Local energies of the spin-(1, ½) XX comb

Each cell n ∈ ℤ has spins aₙ and bₙ of lengths 1 and ½ (ħ = 1), and

H = Σₙ [aˣₙaˣₙ₊₁ + aʸₙaʸₙ₊₁ + 2 (aˣₙbˣₙ + aʸₙbʸₙ)].

Bound the ground-state energy per cell, e, by Barta's inequality with Jastrow functions.

Bounds are rounded outwards (lower ones down, upper ones and ⟨H⟩ up). Gaps come from the printed bounds.

Turning a₁, b₂, a₃, b₄, … by π about z leaves no positive off-diagonal element. The ground state is then nonnegative, so for any ψ > 0, e is an average of the local energy Hψ/ψ per cell over configurations, and at least its minimum. For spins of length s and z component m, put ψ = φ Π √binomial(2s, s + m). A step from m to m ± 1 then contributes s ∓ m in place of a square root. A pattern lists the sites in the order a₁, b₁, a₂, … and repeats. In patterns, +, 0 and − are m = 1, 0 and −1.

For φ = 1 the local energy is 0 on +↑, −2 on +↓, −1 on +↑+↓, −1.5 on +↑0↑, −3 on +↑−↑, −2.5 on +↓0↑ and −4 on +↓−↑, and a search of all patterns finds nothing lower than −4.

For φ = Πₙ u^((aᶻₙ)²), lowering aᶻₙ and raising aᶻₙ₊₁ multiplies φ by u^(−2aᶻₙ + 2aᶻₙ₊₁ + 2); lowering aᶻₙ and raising bᶻₙ, by u^(−2aᶻₙ + 1) (with the values before the move).

pattern | local energy | at u = 5/4
+↑ | 0 | 0.0000
+↓ | −2u⁻¹ | −1.6000
0↑ | −u − u² | −2.8125
+↑+↓ | −u⁻¹ | −0.8000
+↓0↑ | −1 − u⁻¹ − 0.5u | −2.4250
+↓−↑ | −2(u⁻² + u⁻¹) | −2.8800

Each piece of the local energy depends on at most three consecutive spins, so a configuration is a path through overlapping words, and the lowest is a cycle. The table shows a few, including the lowest from a search of them all, the pattern +↓−↑, so e ≥ −2.88.

For φ = Πₙ u^((aᶻₙ)²) v^(2 aᶻₙbᶻₙ) w^(2 bᶻₙaᶻₙ₊₁), lowering aᶻₙ and raising aᶻₙ₊₁ multiplies φ by u^(−2aᶻₙ + 2aᶻₙ₊₁ + 2) v^(−2bᶻₙ + 2bᶻₙ₊₁) w^(−2bᶻₙ₋₁ + 2bᶻₙ); lowering aᶻₙ and raising bᶻₙ, by u^(−2aᶻₙ + 1) v^(2aᶻₙ − 1) w^(−2bᶻₙ₋₁ + 2aᶻₙ₊₁).

pattern | local energy | at u = 12/11, v = 11/13, w = 25/24
+↑ | 0 | 0.0000
+↓ | −2u⁻¹vw³ | −1.7534
0↑ | −uv⁻¹w − u² | −2.5331
+↑+↓ | −u⁻¹vw | −0.8080
+↑−↓ | −2u⁻²v⁻²w² | −2.5469
+↓0↓ | −1 − u⁻¹vw − 0.5uv⁻¹w³ | −2.5366
+↓−↑ | −2(u⁻²v²w⁻² + u⁻¹vw⁻³) | −2.4814
0↑0↓ | −uv⁻¹w⁻¹ − 0.5(u²v⁻²w² + u²v²w⁻²) | −2.5321
+↓0↓0↑−↑ | −0.5(u⁻²v² + uv⁻¹w) − u⁻¹vw⁻¹ − 0.25(w⁻² + w²) − 0.125(u²v⁻² + u²v²) | −2.5329
+↓0↓0↑−↑0↑0↓ | −1/3 − (2/3)(u⁻¹vw + uv⁻¹w) − (1/3)w² − (1/6)(u²v⁻² + u²v²) | −2.54802

With words of five spins, the search finds no cycle below the pattern +↓0↓0↑−↑0↑0↓, so e ≥ −2.5481.

A matrix-product state of bond dimension 32 gives e ≤ −2.277. Each row below optimizes one factor for every product of z components of its type and of even degree. Distances count places in the order above. The factors printed above were simplified, so a row of the same type can do better. A gap is the distance to −2.277 as a fraction of |e| ≈ 2.277.

products | factors | e ≥ | gap | some lowest patterns | ⟨H⟩ in ψ | time
one site | 1 | −2.848 | 25% | 0↑, +↓−↑ | −1.922 | 0.01 s
pairs, distance ≤ 1 | 3 | −2.532 | 11% | +↑−↓, +↓−↑, 0↑0↓ | −2.101 | 0.01 s
pairs, distance ≤ 2 | 5 | −2.422 | 6.4% | 0↑0↓, +↓+↓−↑−↑, +↓0↓0↑−↑ | −2.189 | 0.02 s
pairs, distance ≤ 3 | 7 | −2.385 | 4.7% | +↓−↑, 0↑0↓, 0↑0↑−↑ | −2.209 | 0.04 s
pairs, distance ≤ 4 | 9 | −2.378 | 4.4% | +↓−↑, 0↑0↓, +↑+↑−↓−↓ | −2.219 | 0.2 s
degree ≤ 4, distance ≤ 2 | 9 | −2.417 | 6.1% | +↑−↓, 0↑0↓, +↓0↓0↓ | −2.177 | 0.03 s
degree ≤ 4, distance ≤ 3 | 19 | −2.373 | 4.2% | +↓−↑, 0↑0↓, +↑−↑−↑ | −2.215 | 0.3 s

So local energies and that state give −2.373 ≤ e ≤ −2.277. The lower bound comes from the optimized factors of the row “degree ≤ 4, distance ≤ 3”, by a separate certificate that is not printed. For comparison, locally translation-invariant density matrices on seven spins give e ≥ −2.329 (1 s), a gap of 0.052, which is 1.8 times narrower than the 0.096 of local energies. Altogether, with those density matrices, −2.329 ≤ e ≤ −2.277.